Intermediate Hamiltonians for a wine-bottle well

In the continuum in three dimensions, H = −∇² + V(r) (ħ = 1, mass ½), with V(r) = −12(1 + 2r²)e^(−r²). Bound the lowest level E with ℓ = 0 and with ℓ = 1, by splitting off a solvable Coulomb Hamiltonian H₀ and projecting the rest on N functions. Errors, in brackets, are relative to the binding energy.

Bounds are rounded outwards (lower ones down, upper ones up), and the Sturmians' κ and Z in the safe direction. Errors come from the printed numbers.

Write H = H₀ + W with W > 0. By Cauchy–Schwarz, W ≥ Σ|i⟩(B⁻¹)ᵢⱼ⟨j| for any N functions, where Bᵢⱼ = ⟨i|1/W|j⟩. Bazley takes H₀'s lowest eigenstates, so the levels are bounded below by those of an N×N matrix, but capped at the first level of H₀ that is left out. Ritz's upper bound uses ⟨i|W|j⟩ in place of B⁻¹. Integrals and eigenvalues are enclosed in interval arithmetic, and errors are measured from the middle of a validated node count's interval. The tables give that matrix's lowest eigenvalue, the cap, and the resulting bounds.

For ℓ = 0, −10.166438 < E < −10.166437, and the next level is between −2.194 and −2.193. The base potential −14/r leaves W = 14/r − 12(1 + 2r²)e^(−r²). H₀'s levels begin −49, −49/4 and −49/9, and its first two reduced radial functions are r e^(−7r) and (1 − 7r/2)r e^(−7r/2). In the first, ⟨1/W⟩ ≈ 0.02269184, whose inverse 44.0687 replaces ⟨W⟩ ≈ 85.4109. For N = 2, with normalized functions, B ≈ [[0.0226918, −0.0294647], [−0.0294647, 0.608595]] and B⁻¹ ≈ [[47.0250, 2.27668], [2.27668, 1.75335]].
N | matrix's lowest | cap | lower | Ritz | lower, next level
1 | −4.93 | −49/4 | −12.3 (21%) | 36.5 (459%) | −12.3 (461%)
2 | −11.067 | −49/9 | −11.07 (8.9%) | −9.99 (1.7%) | −5.45 (148%)
3 | −11.059 | −49/16 | −11.06 (8.8%) | −9.99 (1.7%) | −3.19 (45%)
4 | −11.038 | −1.96 | −11.04 (8.6%) | −10.00 (1.6%) | −3.18 (45%)
6 | −11.013 | −1 | −11.02 (8.4%) | −10.01 (1.5%) | −3.12 (42%)
The cap sets the lower bound on E at N = 1.

The deeper base −44/r, tuned for N = 6, has the levels −484, −121 and −484/9. In its lowest state, ⟨1/W⟩ ≈ 0.001589867, whose inverse 628.983 replaces ⟨W⟩ ≈ 955.927. For N = 2, with normalized functions, B ≈ [[0.001589867, −0.0006200508], [−0.0006200508, 0.006867373]] and B⁻¹ ≈ [[651.940, 58.8633], [58.8633, 150.931]].
N | matrix's lowest | cap | lower | Ritz | lower, next level
1 | 145.0 | −121 | −121 (1090%) | 472 (4740%) | −121 (5420%)
2 | 8.24 | −484/9 | −53.8 (429%) | 17.6 (273%) | −53.8 (2350%)
3 | −8.14 | −30.25 | −30.3 (198%) | −6.3 (38%) | −30.3 (1280%)
4 | −10.1980 | −19.36 | −19.4 (91%) | −10.142 (0.24%) | −19.4 (784%)
6 | −10.1986 | −484/49 | −10.199 (0.32%) | −10.144 (0.22%) | −9.88 (350%)
The cap sets the lower bound on E at N = 1, 2, 3 and 4.

Bound Coulomb states are not complete, but the Sturmians Sₙ, which are r e^(−κr) times Laguerre polynomials orthonormal in the weight 1/r, are. With a base −Z/r, they make H₀ + κ² diagonal, with entries 2κ(n + 1) − Z for n = 0, 1, …. Projecting W on Sₙ/r then proves E ≥ −κ² if that diagonal plus B⁻¹ is positive, and no omitted entry is negative. Any Z ≥ 14 keeps W positive, and Z is taken about as large as the omitted entries allow. The Ritz column uses its own κ, at which −κ² is its result. For N = 1, κ = 3.5 and Z = 14 give the entries −7 and 0, and B⁻¹ ≈ 8.02448 lifts the first to 1.0. For N = 2, κ = 3.214 and Z = 19.2 give the entries −12.772, −6.344 and 0.084. Then B ≈ [[0.07056762, −0.02033320], [−0.02033320, 0.1040722]], and the sum [[2.24414, 2.93379], [2.93379, 3.83791]] has determinant 0.0057.
N | κ | Z | lower | Sturmian Ritz | time
1 | 3.5 | 14 | −12.3 (21%) | −6.6 (35%) | 0.2 s
2 | 3.214 | 19.2 | −10.33 (1.6%) | −9.74 (4.2%) | 0.4 s
3 | 3.1938 | 25 | −10.201 (0.34%) | −9.96 (2.0%) | 0.6 s
4 | 3.1904 | 31 | −10.179 (0.12%) | −10.132 (0.34%) | 0.9 s
6 | 3.18864 | 44 | −10.16743 (0.0098%) | −10.1611 (0.053%) | 1.6 s
From below, four Sturmians beat the best result with six bound states.

For ℓ = 1, −6.63632 < E < −6.63631. With the base −14/r, H₀'s levels begin −49/4, −49/9 and −49/16, and its first two reduced radial functions are r²e^(−7r/2) and (1 − 7r/6)r²e^(−7r/3). In the first, ⟨1/W⟩ ≈ 0.412564, whose inverse 2.42387 replaces ⟨W⟩ ≈ 11.1459. For N = 2, with normalized functions, B ≈ [[0.412564, −0.193820], [−0.193820, 0.349388]] and B⁻¹ ≈ [[3.27822, 1.81856], [1.81856, 3.87098]].
N | matrix's lowest | cap | lower | Ritz
1 | −9.826 | −49/9 | −9.83 (48%) | −1.10 (83%)
2 | −9.395 | −49/16 | −9.40 (42%) | −4.88 (26%)
3 | −9.154 | −1.96 | −9.16 (38%) | −5.38 (19%)
4 | −9.023 | −49/36 | −9.03 (36%) | −5.57 (16%)
6 | −8.895 | −49/64 | −8.90 (34%) | −5.73 (14%)

The deeper base −37/r, tuned for N = 6, has the levels −85.5625, −1369/36 and −1369/64. In its lowest state, ⟨1/W⟩ ≈ 0.00830364, whose inverse 120.429 replaces ⟨W⟩ ≈ 158.298. For N = 2, with normalized functions, B ≈ [[0.00830364, −0.00363680], [−0.00363680, 0.0257064]] and B⁻¹ ≈ [[128.384, 18.1631], [18.1631, 41.4704]].
N | matrix's lowest | cap | lower | Ritz
1 | 34.87 | −1369/36 | −38.1 (474%) | 72.8 (1200%)
2 | −3.655 | −1369/64 | −21.4 (222%) | −0.42 (94%)
3 | −6.63513 | −13.69 | −13.69 (106%) | −6.623 (0.20%)
4 | −6.63774 | −1369/144 | −9.51 (43%) | −6.6304 (0.089%)
6 | −6.63824 | −1369/256 | −6.6383 (0.030%) | −6.6330 (0.050%)
The cap sets the lower bound on E at N = 1, 2, 3 and 4.

With Sturmians, the entries are 2κ(n + 2) − Z. For N = 1, κ = 2.69 and Z = 16 give the entries −5.24 and 0.14, and B⁻¹ ≈ 5.28389 lifts the first to 0.044. For N = 2, κ = 2.597 and Z = 20.7 give the entries −10.312, −5.118 and 0.076. Then B ≈ [[0.09472512, −0.01598159], [−0.01598159, 0.08175804]], and the sum [[0.604896, 2.13397], [2.13397, 7.53035]] has determinant 0.0013.
N | κ | Z | lower | Sturmian Ritz | time
1 | 2.69 | 16 | −7.24 (9.1%) | −5.61 (15%) | 0.2 s
2 | 2.597 | 20.7 | −6.75 (1.7%) | −5.90 (11%) | 0.5 s
3 | 2.587 | 25 | −6.693 (0.85%) | −6.53 (1.6%) | 1 s
4 | 2.5797 | 30 | −6.655 (0.28%) | −6.538 (1.5%) | 1.1 s
6 | 2.57658 | 41 | −6.6388 (0.037%) | −6.6275 (0.13%) | 1.7 s
From below, these Sturmians don't beat the best result with six bound states.